Using the spin of an open shell in a 2-RDM bound: 7 electrons in 6 orbitals of the radical cation of thioacetone with its C2–S bond stretched to 1.90 Å

C₃H₆S⁺, the radical cation of thioacetone (SMILES CC(C)=S, with its heavy atoms numbered from the left), with its C2–S bond stretched from 1.63 to 1.90 Å. We keep 7 electrons in 6 localized ROHF/6-31G orbitals of the doublet, and freeze the other 32. Filled in the mean field: 1 = s(S), 2 = σ(C2–S), 3 = p(S). Half filled: 4 = p′(S). Empty: 5 = σ*(C2–S), 6 = p(C2).

H = Σ h_pq E_pq + ½ Σ (pq|rs)(E_pq E_rs − δ_qr E_ps), where E_pq = a_p†a_q + b_p†b_q, and a and b annihilate up and down electrons. Our bounds are for this finite model, defined by these rounded integrals, with h_pq = h_qp, (pq|rs) = (qp|rs) = (rs|pq) and all others zero. All energies are in millihartree.
h11 = −3526, h22 = −3326, h33 = −3008, h44 = −3075, h55 = −2697, h66 = −2265, h12 = −250, h15 = 122, h25 = 267, h36 = 198, h46 = 3
(11|11) = 554, (11|22) = 364, (11|33) = 451, (11|44) = 484, (11|55) = 394, (11|66) = 255, (22|22) = 582, (22|33) = 382, (22|44) = 375, (22|55) = 508, (22|66) = 445, (33|33) = 437, (33|44) = 411, (33|55) = 378, (33|66) = 294, (44|44) = 489, (44|55) = 380, (44|66) = 264, (55|55) = 488, (55|66) = 421, (66|66) = 539
(12|12) = 28, (13|13) = 88, (14|14) = 102, (15|15) = 56, (16|16) = 13, (23|23) = 26, (24|24) = 18, (25|25) = 136, (26|26) = 30, (34|34) = 24, (35|35) = 18, (36|36) = 50, (45|45) = 20, (46|46) = 3, (56|56) = 26
(11|12) = −9, (11|15) = 30, (11|25) = −99, (11|36) = −81, (11|46) = −1, (22|12) = 40, (22|15) = −68, (22|25) = 63, (22|36) = 26, (33|12) = 19, (33|15) = −18, (33|25) = −57, (33|36) = −56, (33|46) = −1, (44|12) = 19, (44|15) = −14, (44|25) = −78, (44|36) = −58, (44|46) = −1, (55|12) = 19, (55|15) = −39, (55|25) = 43, (55|36) = 11, (66|12) = 9, (66|15) = −45, (66|25) = 124, (66|36) = 80
(12|15) = −37, (12|25) = −11, (13|16) = −34, (13|23) = 20, (13|26) = 4, (13|35) = −14, (13|56) = 6, (14|24) = 18, (14|45) = −17, (15|25) = −16, (15|36) = −14, (16|23) = −8, (16|26) = −5, (16|35) = 3, (16|56) = −5, (23|26) = 14, (23|35) = −14, (23|56) = 18, (24|45) = −18, (25|36) = 64, (26|35) = 8, (26|56) = 24, (34|46) = −8

How cheaply can we narrow the window on the energy E of the lowest doublet, and how much comes from its spin alone? The variational 2-RDM (two-electron reduced density matrix) lower bound, or bootstrap, is a semidefinite program. Its unknowns are the one- and two-body moments (expectation values), and it minimizes ⟨H⟩ under conditions that the true state meets. The moments that it finds, the minimizer, need not be those of any state. They can be taken real, and averaged over spin rotations and the changes of orbitals' signs that leave H unchanged. For an open shell, averaging over rotations makes the program smaller but the bound weaker. We start with the sum rules ⟨N⟩ = 7, ⟨E_pq N⟩ = 7⟨E_pq⟩ and ⟨S²⟩ = ¾, and with ⟨O†O⟩ ≥ 0 for every O that removes two electrons (the P condition), adds two (Q) or moves one (G). Our plan from the start is to take the state with Sz = S in place of the average over rotations. In the first step we compare that with some cheap conditions, and then we set a target for the gap. At each later step we try further conditions, going on to larger ones, up to a limit, if none gains much. We shortlist them by their results, and from that list keep the cheapest that meets the target, or else the cheapest that gains at least half as much as the best.

For orbital 1, say, α1 = a1†a1, β1 = b1†b1, α1′ = 1 − α1, n1 = E11, m1 = 2 − n1, q1 = n1 − 1, S1 is its spin, and s1 and d1 project on single and double occupation. A configuration lists the number of electrons in each orbital. The upper bound comes from a trial state, here the lowest doublet eigenvector, at −14364.697. Its main configurations, with their weights rounded down, are 222100 93.0%, 221101 2.5%, 211111 1.9%, 202120 0.98%, 220102 0.56%, 212110 0.24%. Numbers are computed in floating point unless they are called proved. Proved bounds are rounded outwards. Unproved energies and gains can be off by 1 in their last digit, as we round them so that they add up. Working uses the printed numbers, an expectation value given without working uses the unrounded moments, and a 0 may be a small number rounded.

Step 1. P, Q and G give −14370.723, which leaves a gap of 6.026. We show a few of the moments, rounded, in units of 10⁻⁴. We mostly pick ones that differ a lot from the trial state's, or that a test below depends on.
moment | meaning | trial state | minimizer
d6 | p(C2) doubly occupied | 72 | 106
q4 | excess electrons in p′(S) | 0 | 145
s4 | p′(S) singly occupied | 10000 | 9851
m2m3 | holes in σ(C2–S) times holes in p(S) | 212 | 405
S4·S6 | spin correlation of p′(S) and p(C2) | −137 | −214
E52 | an electron from σ(C2–S) to σ*(C2–S) | −648 | −652
E42E54 | electrons from σ(C2–S) to p′(S) and from p′(S) to σ*(C2–S) | 900 | 1456
Against the trial state, the minimizer changes the terms of H that move no electrons by +9.16. Among the others, it saves most on moving an electron from σ(C2–S) to σ*(C2–S) (−4.04), then two electrons from σ(C2–S) and p(S) to σ*(C2–S) and p(C2) (−3.63), then an electron from p(S) to p(C2) (−1.95).

In this step we search separately for inequalities that involve the total spin, and reserve up to two numbered tests for them, even if other kinds of test promise more. To find the other numbered tests, we scan thousands of simple inequalities and equations at the minimizer, and pick a few that it breaks, favouring short ones with a large estimated gain.

(1) While p(C2) holds one electron, the other orbitals have spin 0 or 1, to make ½ in all. Then S6·S = ½(S² + S6² − (S − S6)²) is ¾ or −¼. So S6·S ≥ −¼ s6.
⟨S6·S⟩ = ⟨¾ s6 + S1·S6 + S2·S6 + S3·S6 + S4·S6 + S5·S6⟩ = ¾(518) + 0 + 53 + (−313) + (−214) + (−86) = −171.5
⟨¼ s6 + S6·S⟩ = ¼(518) + (−171.5) = −42, which is impossible. The trial state gives 32. Mixing in 42/74 ≈ 57% of the trial state would repair it, so alone it can close at most that much of the gap.

(2) X = β3′ + α5 − α2′ takes integer values, so X(X − 1) ≥ 0.
⟨½X(X − 1)⟩ = ⟨α2′ − α2′β3′ − α2′α5 + β3′α5⟩ = 265 − 139 − 247 + 93 = −28, which is impossible. The trial state gives 21.2. So alone it can close at most 28/49.2 ≈ 57% of the gap.

Erdahl's T1 condition is ⟨O†O + OO†⟩ ≥ 0 for any sum O of products of three annihilators. The three-body terms cancel.
(3) This tests the amplitude for moving an electron from σ(C2–S) to σ*(C2–S) with the T1 operators u = a2b4a5, v = a2b2a4 and w = a4a5b5, writing (u,v) for ⟨u†v + vu†⟩.
(u,u) = ⟨α2β4α5 + α2′β4′α5′⟩ = ⟨α2′ − α2′β4 − α2′α5 + β4α5⟩ = 265 − 157 − 247 + 127 = −12, which is already impossible
(v,v) = ⟨α2β2α4 + α2′β2′α4′⟩ = ⟨α4 + α2′β2′ − α2′α4 − β2′α4⟩ = 5072 + 137 − 156 − 157 = 4896
(w,w) = ⟨α4α5β5 + α4′α5′β5′⟩ = ⟨1 − α4 − α5 − β5 + α4α5 + α4β5 + α5β5⟩ = 10000 − 5072 − 279 − 279 + 183 + 127 + 158 = 4838
(u,v) = ⟨a5†b4†b2a4⟩ = 371
(u,w) = ⟨−a4†b5†b4a2⟩ = −371
(v,w) = ⟨a5†b5†b2a2⟩ = −1033
For O = 17u − v + w, (O,O) = 289(−12) + 4896 + 4838 − 34(371) + 34(−371) − 2(−1033) = −16896, which is impossible. The trial state gives 9095. So alone it can close at most 16896/25991 ≈ 65% of the gap.

T2 is like T1, but for products of a creator followed by two annihilators. Braces limit O to some orbitals. Three sets in braces give the orbitals for each of O's three factors. We can ask that a few orbitals have a positive reduced density matrix, with only the electron numbers and spins that the other orbitals can complete. Its higher moments are new unknowns, shared with any other condition on those orbitals.
A condition's cost is its number of Lagrange multipliers: one for an equation or inequality, and r(r + 1)/2 for each spin block with r rows, which makes 2034 for P, Q and G. Its least eigenvalue is that of its matrix at the current minimizer, in the moments' units, with a row for each distinct product of operators. Its gain is the rise in the bound when we add it and solve again. A density matrix has a row for each allowed state. Higher moments are chosen to make the least eigenvalue as large as possible, even where kept conditions share them.
Instead of averaging over rotations, we can take the member |ψ⟩ of the multiplet with Sz = S. Its up and down moments are then separate unknowns, the sum rules say that N↑ − 4, N↓ − 3 and S₊ = Σ a_p†b_p annihilate it, and each block has one change in Sz instead of one spin.
To search for good orbitals for a type of condition, we estimate the gains of many choices, solve with up to three of the most promising, and list the best. Other candidates may just take the orbitals of a numbered test. In all we solve with 14 conditions, and list 9.
condition | cost | least eigenvalue | gain
(3) alone | 1 | – | 0.627
(1) alone | 1 | – | 0.041
(2) alone | 1 | – | 0.157
density matrix of {2,4,5} | 104 | −11 | 1.028
density matrix of {2,3,5} | 104 | −4.4 | 0.426
T1 on {1,2,5}{1,2,5}{1,4,5,6} | 379 | −131 | 1.288
T2 on {2,4,5} | 423 | −132 | 0.961
T1 on {2,3,4,5,6} | 875 | −112 | 2.461
P, Q and G for Sz = S | 5772 | – | 3.669
Taking Sz = S gains most in this table, but we put a low cap on the others' cost. Adding all of T1 instead would gain 4.043 at a cost of 2695. As planned, we take Sz = S from now on, and the gap falls to 2.357. We set a target of 0.3.

Step 2.
moment | meaning | trial state | minimizer
m3 | holes in p(S) | 600 | 695
m3q4 | holes in p(S) times excess electrons in p′(S) | 0 | 70
α3 − β3 | spin density of p(S) | 184 | 239
α4 − β4 | spin density of p′(S) | 9903 | 9858
E52² | a pair from σ(C2–S) to σ*(C2–S) | −1933 | −2061

(4) X = α4 + β4 − β3′ takes integer values, so X(X − 1) ≥ 0.
⟨½X(X − 1)⟩ = ⟨β3′ − β3′α4 − β3′β4 + α4β4⟩ = 467 − 430 − 82 + 30 = −15, which is impossible. The trial state gives 0.

(5) In a doublet, the spins of p′(S) and p(C2) are correlated equally along every axis, since 3 S4z S6z − S4·S6 has spin 2, which can't couple ½ to ½.
⟨3 S4z S6z − S4·S6⟩ = ⟨½ α4α6 − ½ β4α6 − ½ α4β6 + a4†b6†b4a6 + ½ β4β6⟩ = ½(231) − ½(82) − ½(401) + 96 + ½(11) = −24.5, which is impossible.

Spin-resolved P, Q and G count only the part of O|ψ⟩ whose spin equals its Sz = M ≥ 0. With O′ = [S₊, O] and O″ = [S₊, O′], its squared norm is ⟨O†O⟩ − ⟨O′†O′⟩/(2M + 2) + ⟨O″†O″⟩/(2(2M + 2)(2M + 3)). The quadrupole sum rules say that all two-body operators of spin 2 have zero expectation in a doublet.
We solve with 16 conditions, and list 11.
condition | cost | least eigenvalue | gain
(4) alone | 1 | – | 0.034
(4) for every choice of orbitals | 30 | – | 0.034
T1 on {2,5,6} | 92 | −20 | 0.099
T2 on {1,2} | 116 | 3.0 | 0.000
quadrupole sum rules | 120 | – | 0.132
density matrix of {2,3,5} | 218 | – | 0.113
spin-resolved P | 786 | −5.1 | 0.025
spin-resolved Q | 786 | −9.1 | 0.068
T2 on {3,5}†{2,5}{1,2,5,6} | 1300 | −25 | 0.270
T1 on {2,5}{2,3,6}{1,3,5,6} | 1572 | −31 | 0.784
spin-resolved G | 3294 | −30 | 0.367
We keep T1 on {2,5}{2,3,6}{1,3,5,6}, and the gap falls to 1.573.

Step 3.
moment | meaning | trial state | minimizer
d5 | σ*(C2–S) doubly occupied | 127 | 135
m3 | holes in p(S) | 600 | 656
α3 − β3 | spin density of p(S) | 184 | 218
α4 − β4 | spin density of p′(S) | 9903 | 9871
E52E63 | electrons from σ(C2–S) to σ*(C2–S) and from p(S) to p(C2) | −2539 | −2688

(6) In a doublet, the spins of σ(C2–S) and σ*(C2–S) are correlated equally along every axis, since 3 S2z S5z − S2·S5 has spin 2, which can't couple ½ to ½.
⟨3 S2z S5z − S2·S5⟩ = ⟨−½ α2′α5 + ½ β2′α5 + ½ α2′β5 + a2†b5†b2a5 − ½ β2′β5⟩ = −½(242) + ½(130) + ½(117) + 97 − ½(207) = −4, which is impossible.

(7) This tests the amplitude for moving an electron from σ(C2–S) to σ*(C2–S) with the T2 operators u = a5†b2b5, v = a5†b3b6, w = a2†b1b2 and x = a4†b4b5.
(u,u) = ⟨β2α5′β5 + β2′α5β5′⟩ = ⟨β5 + β2′α5 − β2′β5 − α5β5⟩ = 240 + 130 − 207 − 135 = 28
(v,v) = ⟨β3α5′β6 + β3′α5β6′⟩ = ⟨β6 + β3′α5 − β3′β6 − α5β6⟩ = 387 + 98 − 377 − 99 = 9
(w,w) = ⟨β1α2′β2 + β1′α2β2′⟩ = ⟨α2′ − β1′α2′ + β1′β2′ − α2′β2′⟩ = 253 − 9 + 5 − 115 = 134
(x,x) = ⟨α4′β4β5 + α4β4′β5′⟩ = ⟨α4 − α4β4 − α4β5 + β4β5⟩ = 9946 − 21 − 232 + 13 = 9706
(u,v) = ⟨b3†b6†b5b2⟩ = −11
(u,w) = ⟨a2†b5†b1a5⟩ = −39
(u,x) = ⟨−a5†b4†b2a4⟩ = −377
(v,w) = 0
(v,x) = 0
(w,x) = 0
For O = 20u + 14v + 6w + x, (O,O) = 400(28) + 196(9) + 36(134) + 9706 + 560(−11) + 240(−39) + 40(−377) + 168(0) + 28(0) + 12(0) = −3106, which is impossible. The trial state gives 2290.

A triangle inequality says that the probabilities of an occupation pattern on three spin orbitals and of its opposite have a nonnegative sum.
We solve with 21 conditions, and list 12. From a long list like this one we also drop some at random, but never the best of all.
condition | cost | least eigenvalue | gain
(7) with any coefficients | 10 | −5.3 | 0.035
T1 on {1,2,5} | 92 | −3.1 | 0.009
quadrupole sum rules | 120 | – | 0.139
T2 on {3,5}†{5}{1,2,5,6} | 462 | −6.2 | 0.024
spin-resolved P | 786 | −6.2 | 0.008
spin-resolved Q | 786 | −2.4 | 0.023
density matrices of {1,2,4}, {1,2,5}, {2,3,6} and {3,5,6} | 872 | – | 0.206
all triangle inequalities | 880 | −0.37 | 0.000
T2 on {1,2,5} | 1422 | −2.7 | 0.034
T1 on {1,2,5}{1,3,5,6}{2,3,5,6} | 2462 | −12 | 0.360
T1 on {1,2,3,5,6} | 2660 | −12 | 0.421
spin-resolved G | 3294 | −12 | 0.162
We keep T1 on {1,2,5}{1,3,5,6}{2,3,5,6}, and the gap falls to 1.213.

Step 4.
moment | meaning | trial state | minimizer
m3 | holes in p(S) | 600 | 651
s4 | p′(S) singly occupied | 10000 | 9981
α3 − β3 | spin density of p(S) | 184 | 215
α4 − β4 | spin density of p′(S) | 9903 | 9874
E52E63 | electrons from σ(C2–S) to σ*(C2–S) and from p(S) to p(C2) | −2539 | −2677
Against the trial state, the minimizer changes the terms of H that move no electrons by +3.39. Among the others, it saves most on moving two electrons from σ(C2–S) and p(S) to σ*(C2–S) and p(C2) (−1.68), then an electron from σ(C2–S) to σ*(C2–S) (−1.11), then a pair from σ(C2–S) to σ*(C2–S) (−0.85).

T2′ extends T2 by letting each of its two squares add its own single annihilators, on any of the same orbitals, to O.
We solve with 16 conditions, and list 12.
condition | cost | least eigenvalue | gain
quadrupole sum rules | 120 | – | 0.070
spin-resolved P | 786 | −4.4 | 0.003
spin-resolved Q | 786 | −1.9 | 0.021
all triangle inequalities | 880 | 0.31 | 0.000
T2 on {3,4,5,6}†{4,6}{3,4,6} | 2136 | −2.5 | 0.001
T1 on {4,5,6}{2,3,4,6}{2,3,5,6} | 2462 | −10 | 0.021
T1 on {1,2,3,5,6} | 2660 | −5.5 | 0.061
spin-resolved G | 3294 | −7.7 | 0.102
T2′ on {1,2,3,5,6}†{4}{1,2,3,5,6} | 8306 | −11 | 0.129
all of T1 | 8610 | −13 | 0.123
T2′ on {1,2,4,5} | 9912 | −8.5 | 0.080
T2 on {1,2,4,5,6}†{1,2,5,6}{1,2,3,4,5,6} | 58100 | −13 | 0.318
The last addition has cut the gain of T1 on {1,2,3,5,6} from 0.421 to 0.061. We keep T2 on {1,2,4,5,6}†{1,2,5,6}{1,2,3,4,5,6}, and the gap falls to 0.895.

We stop here, as the conditions have grown too costly.

The bound falls short of the target. All three spin-resolved conditions and the quadrupole sum rules, in place of our additions, would leave 1.842. Leaving out each addition in turn would lose 0.000, 0.073 and 0.318. For comparison, P, Q and G for Sz = S would leave 1.090 with all of T1 at a cost of 8610, or 0.152 with all of T2′ at a cost of 109632.

For the conditions that we kept, the Lagrange multipliers write H as a constant plus terms with nonnegative expectation values (a sum-of-squares certificate, too long to print). Rounding them and the trial state, checking in exact arithmetic and rounding the result outwards proves −14365.592 ≤ E ≤ −14364.697.
Evaluating the certificate in the trial state shows where the remaining gap is, rounded so as to add up: 0.026 in P, 0.029 in Q, 0.574 in G, 0.002 in T1 on {2,5}{2,3,6}{1,3,5,6}, 0.061 in T1 on {1,2,5}{1,3,5,6}{2,3,5,6} and 0.203 in T2 on {1,2,4,5,6}†{1,2,5,6}{1,2,3,4,5,6}.